Stability against breakup of charges (+6, −1, −2, −3) of masses (∞, 1.5, 1, 1) in a plane

Four point charges move in a continuous plane, with H = Σ pᵢ²/2mᵢ + Σᵢ<ⱼ qᵢqⱼ/rᵢⱼ and ħ = 1. Particles 1 to 4 have charges +6, −1, −2, −3 and masses ∞, 1.5, 1, 1. E is the bottom of the spectrum. Labels such as 12 name groups of particles. Is there a bound state, and by how much?

All bounds are rounded outwards (lower ones down, upper ones up). Percentages come from the printed numbers and, except the first trial function's, are rounded down.

By the HVZ theorem the continuum starts at the lowest breakup into two fragments. A trial energy proves binding only against lower bounds on those. A fragment with no attraction counts as 0, and a pair with attraction −g/r and ν = 1/mᵢ + 1/mⱼ has −2g²/ν. Triples are bounded below by a verified local energy (Barta) or by their pairs. Upper bounds come from Gaussians or from their own breakups. Rounded outwards:
12: g = 6, ν = 2/3, energy −108
13: g = 12, ν = 1, energy −288
14: g = 18, ν = 1, energy −648
123: [−352.07, −351.28], at least 21% below its pair 13
124: [−686.08, −684.31], at least 5.6% below its pair 14
134: [−762.42, −759.70], at least 17% below its pair 14

The breakups are:
fragments | their charges | energy
134 + 2 | +1, −1 | [−762.42, −759.70]
124 + 3 | +2, −2 | [−686.08, −684.31]
14 + 23 | +3, −3 | −648
123 + 4 | +3, −3 | [−352.07, −351.28]
13 + 24 | +4, −4 | −288
12 + 34 | +5, −5 | −108
234 + 1 | −6, +6 | 0
The lowest is 134 + 2. If the lowest breakup has oppositely charged fragments, their 1/r tail binds them. Here every breakup is of that type. So the system is bound whatever a trial function gives.

A first trial function is exp(−Σ aᵢⱼrᵢⱼ²), with a₁₂ = 5.3, a₁₃ = 82, a₁₄ = 490 and the rest zero. Its kinetic energy is Σaν ≈ (5.3 × 2/3 + 82 × 1 + 490 × 1) ≈ 576. Each ⟨1/r⟩ is √(2π/Ω), where Ω is the pair's resistance in a network of conductances aᵢⱼ: Ω₁₂ = 0.1887, Ω₁₃ = 0.01220, Ω₁₄ = 0.002041, Ω₂₃ = 0.2009, Ω₂₄ = 0.1907, Ω₃₄ = 0.01424. The potential energy is −6 × 5.770 − 12 × 22.69 − 18 × 55.48 + 2 × 5.592 + 3 × 5.740 + 6 × 21.01 ≈ −1151. The total, about −575, is 25% short of −762.42.

Sums of such Gaussians, with every aᵢⱼ locally optimized as a random search adds terms, under a growing cap on their widths, give in ball arithmetic the upper bounds U. Margins are relative, and rounded down.
Gaussians | U | margin below −762.42 | below −759.70 (no proof) | seconds
1 | −576 | −24.5% | −24.2% | 0.03
3 | −713 | −6.49% | −6.15% | 0.09
8 | −754 | −1.11% | −0.751% | 0.3
20 | −765.05 | 0.344% | 0.704% | 0.8
60 | −768.70 | 0.823% | 1.18% | 2.3
200 | −769.11 | 0.877% | 1.23% | 11

U first passes −762.42 with 20 Gaussians. The system is bound, by at least 6.69. A separate splitting of H into triples gives E ≥ −776.7, so the binding energy is at most 17.0.

In the last trial state (⟨1/r⟩ is rounded so as to raise the energy, and ⟨r⟩ is uncertified):
pairs | qᵢqⱼ | ⟨1/r⟩ | ⟨r⟩ | ⟨r⟩ of the pair alone
12 | −6 | 16.251 | 0.148 | 0.0556
13 | −12 | 34.610 | 0.0630 | 0.0417
14 | −18 | 68.465 | 0.0299 | 0.0278
23 | +2 | 11.080 | 0.169 | –
24 | +3 | 13.500 | 0.153 | –
34 | +6 | 24.053 | 0.0737 | –